Completing the square for a linear-plus-quartic potential on the line

(a) A particle on the line has H = −d²/dx² + V with V = x⁴/2 + 9|x| (ħ²/2m = 1). E₀ is its lowest energy among odd states. Bound E₀ from below by factorizing H, and from above by a trial state.
(b) As in (a), with V = x⁴ + 9|x|.

Bounds are rounded outwards (lower ones down, upper ones up). Gaps, and the percentages by which bounds miss, come from the rounded numbers as printed.

(a) Writing ψ = xf(|x|) makes f a radial function in 3 dimensions, with ∇²f = f″ + 2f′/x and weight x². Below, x stands for |x|.

For real W(x), integrating ‖f′ + Wf‖² by parts gives H = A†A + U, with A = d/dx + W and U = V + div W − W², where div W = W′ + 2W/x (it is enough to treat f that vanish near x = 0). As A†A ≥ 0, E₀ ≥ inf U, and a number lies under U if the difference can be written with no negative term.

With W = a, U = x⁴/2 + 9x − a² + 2a/x, and inf U is largest near a = 1.68. For W = 2,
  div W = 4/x and W² = 4
  U = x⁴/2 + 9x − 4 + 4/x
  x(U − 8) = x⁵/2 + 9x² − 12x + 4 = 9(x − 2/3)² + x⁵/2 ≥ 0
so E₀ ≥ 8.

With W = bx + a, U = x⁴/2 − b²x² + (9 − 2ab)x + 3b − a² + 2a/x, and inf U is largest near a = 0.384 and b = 2.10. For W = 52x/25 + 2/5,
  div W = 156/25 + 4/(5x) and W² = 2704x²/625 + 208x/125 + 4/25
  U = x⁴/2 − 2704x²/625 + 917x/125 + 152/25 + 4/(5x)
  x(U − 257/25) = x⁵/2 − 2704x³/625 + 917x²/125 − 21x/5 + 4/5 = (x − 4/3)²[(x − 1/2)²(x/2 + 57/32) + (5/96)(x − 3/10)²] + 833x³/30000 + 211x²/13500 ≥ 0
so E₀ ≥ 257/25 = 10.28.

With W = kx² + bx + a, U = (1/2 − k²)x⁴ − 2bkx³ − (2ak + b²)x² + (−2ab + 4k + 9)x + 3b − a² + 2a/x, and inf U is largest near a = 0.201, b = 2.53 and k = −0.288. For W = −x²/3 + 13x/5 + 1/6,
  div W = −4x/3 + 39/5 + 1/(3x) and W² = x⁴/9 − 26x³/15 + 1496x²/225 + 13x/15 + 1/36
  U = 7x⁴/18 + 26x³/15 − 1496x²/225 + 34x/5 + 1399/180 + 1/(3x)
  x(U − 2333/225) = 7x⁵/18 + 26x⁴/15 − 1496x³/225 + 34x²/5 − 779x/300 + 1/3 = (x − 1/3)²[(7/18)x(x − 1)² + (374/135)(x − 353/340)² + 3719/306000] + (17/3888)(x − 1/5)² ≥ 0
so E₀ ≥ 2333/225 > 10.368.

Upper bound. The mean energy of any trial state is at least E₀. The state f = e^(−a²x²/2) has ⟨xⁿ⁺²⟩/⟨xⁿ⟩ = (n + 3)/(2a²) and ⟨x⟩ = 2/(√π·a), and kinetic energy 3a²/2. So ⟨H⟩ = 3a²/2 + 15/(8a⁴) + 18/(√π·a), which has a minimum near a = 1.59, and a = 8/5 gives E₀ ≤ 96/25 + 9375/32768 + 45/(4√π) < 10.474.

So 10.368 ≤ E₀ ≤ 10.474, a gap of 1.0% of the height above the bottom of the well. Numerically (uncertified) E₀ ≈ 10.4620. On the same scale the lower bounds 8.000, 10.280 and 10.368 miss it by 24%, 1.7% and 0.90%, and the upper by 0.11%. In the numerical state, and for the last W, ⟨A†A⟩ makes up 4% of E₀ − 2333/225 and ⟨U − 2333/225⟩ the other 96%.

(b) With W = ax, U = x⁴ − a²x² + 9x + 3a, and inf U is largest near a = 2.86. For W = 14x/5,
  div W = 42/5 and W² = 196x²/25
  U = x⁴ − 196x²/25 + 9x + 42/5
  U − 42/5 = x⁴ − 196x²/25 + 9x = x²(x − 2)² + 4x(x − 3/2)² + 4x²/25 ≥ 0
so E₀ ≥ 42/5 = 8.4.

Upper bound. The state f = e^(−a²x²/2) has ⟨xⁿ⁺²⟩/⟨xⁿ⟩ = (n + 3)/(2a²) and ⟨x⟩ = 2/(√π·a), and kinetic energy 3a²/2. So ⟨H⟩ = 3a²/2 + 15/(4a⁴) + 18/(√π·a), which has a minimum near a = 1.65, and a = 5/3 gives E₀ ≤ 25/6 + 243/500 + 54/(5√π) < 10.746.

So 8.400 ≤ E₀ ≤ 10.746, a gap of 22% of the height above the bottom of the well. Numerically (uncertified) E₀ ≈ 10.7397. On the same scale the lower bound misses it by 22%, and the upper by 0.059%. In the numerical state, ⟨A†A⟩ makes up under 1% of E₀ − 42/5 and ⟨U − 42/5⟩ the rest.